Masses 1, 2, 5 and 10 with charges 3, 1, 2 and 2 in a 2D trap, at coupling 0.2

In the 2D continuum (ħ = 1), with no exchange symmetry imposed,
H = p₁²/2 + p₂²/4 + p₃²/10 + p₄²/20 + 3r₁²/2 + r₂²/2 + r₃² + r₄² + 0.6/r₁₂ + 1.2/r₁₃ + 1.2/r₁₄ + 0.4/r₂₃ + 0.4/r₂₄ + 0.8/r₃₄.
Bound the lowest energy E.

Final and intermediate bounds are rounded outwards (lower ones down, upper ones up), with their coefficients rounded in the safe direction. Gaps come from the printed bounds.

1. No repulsion. Dropping the positive repulsion leaves independent oscillators, so E ≥ (√3 + √2/2 + √10/5 + √5/5) ≥ 3.518.

2. Tangents. By convexity in r², g/r ≥ 3g/(2d) − gr²/(2d³):
d = 1.4: 0.6/r₁₂ ≥ 0.6428 − 0.219r₁₂²/2
d = 1.3: 1.2/r₁₃ ≥ 1.3846 − 0.547r₁₃²/2
d = 1.3: 1.2/r₁₄ ≥ 1.3846 − 0.547r₁₄²/2
d = 1.3: 0.4/r₂₃ ≥ 0.4615 − 0.183r₂₃²/2
d = 1.3: 0.4/r₂₄ ≥ 0.4615 − 0.183r₂₄²/2
d = 1.2: 0.8/r₃₄ ≥ 1 − 0.463r₃₄²/2
The potential is then at least 5.335 + Σ Kᵢⱼrᵢ·rⱼ/2, with K = [1.687, 0.219, 0.547, 0.547; 0.219, 0.415, 0.183, 0.183; 0.547, 0.183, 0.807, 0.463; 0.547, 0.183, 0.463, 0.807].

3. A sum of squares. For symmetric B and the mass matrix M, Σ ‖(∇ⱼ + (Br)ⱼ)ψ‖²/(2mⱼ) ≥ 0 says that the kinetic energy plus r·BM⁻¹Br/2 is at least Σ Bᵢᵢ/mᵢ. B = [1.27, 0.12, 0.32, 0.33; 0.12, 0.86, 0.17, 0.19; 0.32, 0.17, 1.78, 0.57; 0.33, 0.19, 0.57, 2.43] leaves
K − BM⁻¹B = [0.03553, −0.00215, −0.00233, −0.00017; −0.00215, 0.02141, 0.00015, −0.00385; −0.00233, 0.00015, 0.02398, −0.00018; −0.00017, −0.00385, −0.00018, 0.02458],
which is diagonally dominant, hence nonnegative. Dropping it, E ≥ 5.335 + (1.27 + 0.86/2 + 1.78/5 + 2.43/10) = 7.634.

4. A Gaussian trial state. In exp(−r·Cr/20), ⟨pᵢ²⟩ = Cᵢᵢ/10, and each Cartesian component has the covariance 5C⁻¹. A component of rᵢⱼ has the variance σ² = 5(C⁻¹ᵢᵢ + C⁻¹ⱼⱼ − 2C⁻¹ᵢⱼ), and ⟨1/rᵢⱼ⟩ = √(π/2)/σ. Take C = [12, 2, 4, 5; 2, 8, 2, 2; 4, 2, 15, 6; 5, 2, 6, 17], whose leading minors are 12, 92, 1236, 16648, with C⁻¹ = [1672, −260, −264, −368; −260, 2221, −178, −122; −264, −178, 1356, −380; −368, −122, −380, 1236]/16648.
Kinetic energy: 0.05(12 + 8/2 + 15/5 + 17/10) = 1.035
Trap: 5(3·1672 + 2221 + 2·1356 + 2·1236)/16648 ≤ 3.7305
Repulsion: √(1664.8π)·(0.6/√4413 + 1.2/√3556 + 1.2/√3644 + 0.4/√3933 + 0.4/√3701 + 0.8/√3352) ≤ 5.4823
So E ≤ 1.035 + 3.7305 + 5.4823 ≤ 10.248.

Result: 7.634 ≤ E ≤ 10.248. The gap is 38.8% of the trial energy's rise above step 1, 6.73.

Second case. With no exchange symmetry imposed,
H = p₁²/2 + p₂²/4 + p₃²/10 + p₄²/20 + 3r₁²/2 + r₂²/2 + r₃² + r₄² + 1.5/r₁₂ + 3/r₁₃ + 3/r₁₄ + 1/r₂₃ + 1/r₂₄ + 2/r₃₄.

1. No repulsion. Dropping the positive repulsion leaves independent oscillators, so E ≥ (√3 + √2/2 + √10/5 + √5/5) ≥ 3.51.

2. Tangents. By convexity in r², g/r ≥ 3g/(2d) − gr²/(2d³):
d = 1.733: 1.5/r₁₂ ≥ 1.298 − 0.289r₁₂²/2
d = 1.64: 3/r₁₃ ≥ 2.743 − 0.681r₁₃²/2
d = 1.62: 3/r₁₄ ≥ 2.777 − 0.706r₁₄²/2
d = 1.7: 1/r₂₃ ≥ 0.882 − 0.204r₂₃²/2
d = 1.7: 1/r₂₄ ≥ 0.882 − 0.204r₂₄²/2
d = 1.6: 2/r₃₄ ≥ 1.875 − 0.489r₃₄²/2
The potential is then at least 10.457 + Σ Kᵢⱼrᵢ·rⱼ/2, with K = [1.324, 0.289, 0.681, 0.706; 0.289, 0.303, 0.204, 0.204; 0.681, 0.204, 0.626, 0.489; 0.706, 0.204, 0.489, 0.601].

3. A sum of squares. B = [1.11, 0.18, 0.46, 0.5; 0.18, 0.71, 0.18, 0.18; 0.46, 0.18, 1.34, 0.56; 0.5, 0.18, 0.56, 1.63] leaves
K − BM⁻¹B = [0.00838, −0.00026, 0.00292, 0.00178; −0.00026, 0.00883, −0.00102, 0.0006; 0.00292, −0.00102, 0.00772, 0.00144; 0.00178, 0.0006, 0.00144, 0.00639],
which is diagonally dominant, hence nonnegative. Dropping it, E ≥ 10.457 + (1.11 + 0.71/2 + 1.34/5 + 1.63/10) ≥ 12.35.

4. A Gaussian trial state. Take C = [11, 1, 6, 6; 1, 9, 2, 2; 6, 2, 10, 4; 6, 2, 4, 14], whose leading minors are 11, 98, 636, 6648, with C⁻¹ = [1052, 68, −520, −312; 68, 788, −160, −96; −520, −160, 1028, −48; −312, −96, −48, 636]/6648.
Kinetic energy: 0.05(11 + 9/2 + 10/5 + 14/10) = 0.945
Trap: 5(3·1052 + 788 + 2·1028 + 2·636)/6648 ≤ 5.470
Repulsion: √(664.8π)·(1.5/√1704 + 3/√3120 + 3/√2312 + 1/√2136 + 1/√1616 + 2/√1760) ≤ 11.271
So E ≤ 0.945 + 5.470 + 11.271 ≤ 17.69.

Result: 12.35 ≤ E ≤ 17.69. The gap is 37.7% of the trial energy's rise above step 1, 14.18.